Testing whether energies add for a hindered plane rotor

A plane rotor has H = −d²/dθ² + V with V = −2 cos θ + 2 cos 3θ, on 2π-periodic functions and in units of its rotational constant. E₀ is its lowest energy. The ground state has no node, so work among states even in θ. With c = cos θ ∈ [−1, 1], V = 8c³ − 8c. Let e₁ and e₂ be the corresponding energies with V replaced by V₁ = −8c and by V₂ = 8c³. Prove or refute the claim E₀ ≥ e₁ + e₂.

Bounds are rounded outwards (lower ones down, upper ones up). Percentages and bounds on e₁ + e₂ come from the rounded numbers as printed.

Adding the two Hamiltonians counts the kinetic energy twice, so the claim is not automatic. For real W(θ), integrating ‖ψ′ + Wψ‖² by parts gives H = A†A + U, with A = d/dθ + W and U = V + W′ − W². As A†A ≥ 0, H ≥ inf U, and a number lies under U if the difference can be written with no negative term.

For V₁. Take ψ = 1 + c, so that ψ′ = −sin θ. Averaging over the normalized measure, ⟨cⁿ⁺²⟩/⟨cⁿ⟩ = (n + 1)/(n + 2) and odd moments vanish, so ⟨c²⟩ = 1/2. Then
  norm = ⟨c² + 2c + 1⟩ = 1/2 + 1 = 3/2
  kinetic = ⟨−c² + 1⟩ = −1/2 + 1 = 1/2
  potential = ⟨−8c³ − 16c² − 8c⟩ = −8
and e₁ ≤ (1/2 − 8)/(3/2) = −5.

For V₂. Take ψ = 1 − c, so that ψ′ = sin θ. Averaging over the normalized measure, ⟨cⁿ⁺²⟩/⟨cⁿ⟩ = (n + 1)/(n + 2) and odd moments vanish, so ⟨c²⟩ = 1/2 and ⟨c⁴⟩ = 3/8. Then
  norm = ⟨c² − 2c + 1⟩ = 1/2 + 1 = 3/2
  kinetic = ⟨−c² + 1⟩ = −1/2 + 1 = 1/2
  potential = ⟨8c⁵ − 16c⁴ + 8c³⟩ = −6
and e₂ ≤ (1/2 − 6)/(3/2) = −11/3 < −3.66.

For V. With W = ac² sin θ, U = a²c⁶ − a²c⁴ + (3a + 8)c³ − (2a + 8)c, and inf U is largest near a = −1.36. For W = −c² sin θ,
  W′ = 2c − 3c³ and W² = c⁴ − c⁶
  U = c⁶ − c⁴ + 5c³ − 6c
  U + 8/3 = c⁶ − c⁴ + 5c³ − 6c + 8/3 = (c − 2/3)²[c²(c + 2/3)² + (c + 1)(134/27 − c/9) + 1991/2268] + (121/252)(c − 38/99)² ≥ 0
so E₀ ≥ −8/3 > −2.67.

So e₁ + e₂ ≤ −8.66 < −2.67 ≤ E₀, and the claim is true here. Numerically (uncertified) e₁ ≈ −6.065, e₂ ≈ −5.017 and E₀ ≈ −1.164, so the sum is off by 517% of the zero-point energy (1.92).